Four protons and eight neutrons in the 0g9/2 shell with a Gaussian force: bounds on the lowest I = 14, T = 2 level

Four protons and eight neutrons occupy one j = 9/2 orbit, a finite basis of 20 states, as in the simplest model of ⁹²Ru on a ⁸⁰Zr core. In MeV,
H = −2 n₀ − 1.68 n₁ − 1.28 n₂ − 0.97 n₃ − 0.77 n₄ − 0.66 n₅ − 0.59 n₆ − 0.61 n₇ − 0.58 n₈ − 1.29 n₉,
where n_J counts the pairs of angular momentum J = 0, …, 9 (isospin 1 for even J, 0 for odd). The pair energies come, scaled and rounded, from an attraction ∝ exp(−r²/μ²) that is the same in all partial waves, with μ = 1 in units of the oscillator length. Bound E, the lowest of the 16 levels with total spin I = 14 and isospin T = 2.

Bounds are rounded outwards (lower ones down, upper ones up), and the certificate's collected terms down. Gaps and percentages come from the printed numbers.

⟨H⟩ depends only on the mean n_J ≥ 0, so minimizing it under any conditions that every state obeys bounds E from below. There are 12·11/2 = 66 pairs, so E ≥ 66·(−2) = −132. Written as a sum over pairs, T² fixes Y = n₀ + n₂ + n₄ + n₆ + n₈ at T(T + 1)/2 + 3·12·10/8 = 48. Likewise I² fixes X = 2 n₁ + 6 n₂ + 12 n₃ + 20 n₄ + 30 n₅ + 42 n₆ + 56 n₇ + 72 n₈ + 90 n₉ at I(I + 1) + 12·10·j(j + 1) = 210 + 2970 = 3180. These sum rules give −88.46, at n₀ = 79/3, n₈ = 65/3 and n₉ = 18.

The square of the rank-k multipole operator (k = 2, …, 9) can't be negative. Recoupled into pairs, it is G_k = 12 + 2 Σ R_k(J) n_J ≥ 0, with R_k(J) = −10(−1)^J{9/2 9/2 J; 9/2 9/2 k} (a 6j symbol). The isovector one (k ≥ 1) is G′_k = 36 + 2 (Σ_(J even) − 3 Σ_(J odd)) R_k(J) n_J ≥ 0. The eight holes form pairs too. In a channel of w = 2J + 1 (singlet) or 3(2J + 1) (triplet) states, reordering the operators counts h_J = n_J + w(1 − 2·12/20) ≥ 0 of them, so n₀ ≥ 3/5, n₁ ≥ 3/5, n₂ ≥ 3, n₃ ≥ 7/5, n₄ ≥ 27/5, n₅ ≥ 11/5, n₆ ≥ 39/5, n₇ ≥ 3, n₈ ≥ 51/5 and n₉ ≥ 19/5. The SO(5) quasi-spin Casimir gives n₀ = [(12 − v)(14 − v)/4 + t(t + 1) − 6]/10 at seniority v and reduced isospin t. State counting allows (v, t) = (4, 1), (4, 0), (6, 2) and (6, 1), with n₀ = 8/5, 7/5, 6/5 and 4/5, so 4/5 ≤ n₀ ≤ 8/5.

Of these 29 inequalities the minimum violates 17. Each step imposes the violated one that raises the bound most. Only the closest runners-up are named, and bounds come from the unrounded minima.
1. G₃ = 12 − (6006 n₀ + 4550 n₁ + 2093 n₂ − 555 n₃ − 2429 n₄ − 2709 n₅ − 1120 n₆ + 1568 n₇ + 2940 n₈ − 1764 n₉)/3003 is −51.3 there. Imposing G₃ ≥ 0 gives E ≥ −71.67, at n₀ ≈ 14.31, n₆ ≈ 28.87, n₈ ≈ 4.83 and n₉ = 18. In its place, n₀ ≤ 8/5 would give −72.22, G₉ (which was −41) would give −75.04 and G′₃ (which was −70) would give −76.06.
2. G′₁ = 36 − (198 n₀ − 570 n₁ + 174 n₂ − 450 n₃ + 118 n₄ − 234 n₅ + 30 n₆ + 78 n₇ − 90 n₈ + 486 n₉)/99 is −85.3 there. Imposing G′₁ ≥ 0 gives E ≥ −61.92, at n₀ = 352/61, n₁ = 6, n₆ ≈ 31.75, n₈ ≈ 10.48 and n₉ = 12. In its place, G₉ (which was −17) would give −65.51, n₇ ≥ 3 would give −67.00 and n₀ ≤ 8/5 would give −67.97.
3. Imposing n₇ ≥ 3 gives E ≥ −59.13, at n₀ ≈ 5.56, n₁ = 213/44, n₆ ≈ 32.25, n₇ = 3, n₈ ≈ 10.19 and n₉ = 447/44. In its place, G′₂ (which was −58) would give −60.11.
4. G′₂ = 36 + (66 n₀ − 174 n₁ + 43 n₂ − 69 n₃ + n₄ + 57 n₅ − 32 n₆ + 96 n₇ − 12 n₈ − 108 n₉)/33 is −37.9 there. Imposing G′₂ ≥ 0 gives E ≥ −58.21, at n₀ ≈ 3.73, n₁ ≈ 3.30, n₄ ≈ 21.14, n₅ = 2.255, n₇ = 3, n₈ ≈ 23.13 and n₉ ≈ 9.44. In its place, n₅ ≥ 11/5 would give −58.42.
5. Imposing n₀ ≤ 8/5 gives E ≥ −57.50, at n₀ = 8/5, n₁ ≈ 3.35, n₂ ≈ 3.69, n₄ ≈ 19.41, n₅ ≈ 2.19, n₇ = 3, n₈ ≈ 23.30 and n₉ ≈ 9.46. In its place, n₂ ≥ 3 would give −57.63.
6. Imposing n₆ ≥ 39/5 gives E ≥ −56.96, at n₀ = 8/5, n₁ ≈ 2.89, n₂ ≈ 5.55, n₄ ≈ 12.55, n₅ ≈ 2.87, n₆ = 39/5, n₇ = 3, n₈ ≈ 20.50 and n₉ ≈ 9.25. In its place, G₄ (which was −13) would give −56.98.
7. Imposing n₃ ≥ 7/5 gives E ≥ −56.86, at n₀ = 8/5, n₁ ≈ 2.14, n₂ ≈ 5.94, n₃ = 7/5, n₄ ≈ 12.05, n₅ ≈ 2.15, n₆ = 39/5, n₇ = 3, n₈ ≈ 20.61 and n₉ ≈ 9.32. In its place, G′₄ (which was −4.3) would give −56.89.
8. G₄ = 12 + (2574 n₀ + 1534 n₁ + 39 n₂ − 1041 n₃ − 1051 n₄ − 51 n₅ + 984 n₆ + 664 n₇ − 1116 n₈ + 324 n₉)/1287 is −1.14 there. Imposing G₄ ≥ 0 gives E ≥ −56.81, at n₀ = 8/5, n₁ ≈ 2.10, n₂ ≈ 6.10, n₃ = 7/5, n₄ ≈ 11.46, n₅ ≈ 2.20, n₆ ≈ 8.46, n₇ = 3, n₈ ≈ 20.37 and n₉ ≈ 9.30. In its place, n₅ ≥ 11/5 would give −56.83.
Now all 29 hold, and n₆ ≥ 39/5 is no longer tight. For a certificate, subtract the conditions with rounded multipliers, collect terms, and give all 66 pairs the lowest coefficient:
H ≥ H − 0.2874 G₃ − 0.1091 G′₁ − 0.4493 h₇ − 0.06768 G′₂ − 0.3868 (8/5 − n₀) − 0.1214 h₃ − 0.03988 G₄ − 0.5473 (Y − 48) − 0.009678 (X − 3180)
≥ 47.6539 − 1.5827 n₀ − 1.5828 n₁ − 1.5828 n₂ − 1.5828 n₃ − 1.5828 n₄ − 1.5828 n₅ − 1.5828 n₆ − 1.5828 n₇ − 1.5828 n₈ − 1.5829 n₉
≥ 47.6539 − 66·1.5829 ≥ −56.82. The unrounded certificate, which isn't printed, proves the stronger −56.81.
Leaving out one group at a time, the linear program falls to −59.21 without the odd-rank G_k, to −57.80 without the G′_k, to −57.62 without the hole pairs, to −57.10 without seniority and to −56.83 without the even-rank G_k.

Trial states in this sector bound E from above. One of greatest G₂, with n_J ≈ 1.23, 1.03, 5.49, 2.18, 9.17, 2.94, 12.62, 4.49, 19.49, 7.36, gives E ≤ −53.31. The best I = 14, T = 2 vector in 44 determinants (10 ms), with n_J ≈ 1.35, 1.09, 5.32, 2.02, 9.12, 2.96, 12.92, 4.56, 19.29, 7.37, gives E ≤ −53.37. The best vector's excess of 3.45 MeV over −56.82 comes from the certificate's terms (multiplier times value in the unrounded state), led by 0.1091·9.33 for G′₁ (30%), 0.06768·10.7 for G′₂ (21%), 0.4493·1.56 for h₇ (20%), 0.2874·2.25 for G₃ (19%) and 0.03988·4.32 for G₄ (5%).

For O of the form a†a†a† (T1) or a†a†a (T2), the three-body terms of O†O + OO† ≥ 0 cancel, which leaves 49 matrix conditions on the n_J, of size ≤ 10. Step 8 violates 21, above all T2 at rank 3/2 and isospin 1/2. That one implies 24 n₀ − 5 n₂ + 2 n₃ − 2 n₄ + 22 n₅ + 77 n₆ + 16 n₇ − 62 n₈ + 28 n₉ ≥ 0, where step 8 has −267, and this cut alone gives −56.63. With all 49, a minimum (uncertified) has n_J ≈ 1.60, 1.32, 5.81, 1.82, 8.89, 2.71, 12.47, 4.11, 19.22, 8.04.
conditions | E ≥ | gap | time
sum rules | −88.46 | 3310% | <1 ms
linear program | −56.81 | 325% | 2 ms
+ T1 | −56.41 | 287% | 20 ms
+ T2 | −54.65 | 121% | 50 ms
Gaps to the upper bound are shares of the 1.06 MeV of binding below −52.31, the mean energy of all T = 2 states. So −54.65 ≤ E ≤ −53.37 MeV, with the lower bound from the T2 row, whose own certificate isn't printed.

For 12 nucleons and I = 14, each isospin has its own value of Y, and so its own two lower bounds and upper bound:
T | levels | linear program | + T1, T2 | E ≤
0 | 32 | −58.47 | −56.33 | −55.37
1 | 41 | −57.98 | −55.97 | −54.50
2 | 16 | −56.81 | −54.65 | −53.37
3 | 1 | −54.23 | −52.53 | −51.03
The best trial state has T = 0, but these figures don't exclude T = 1 as the lowest.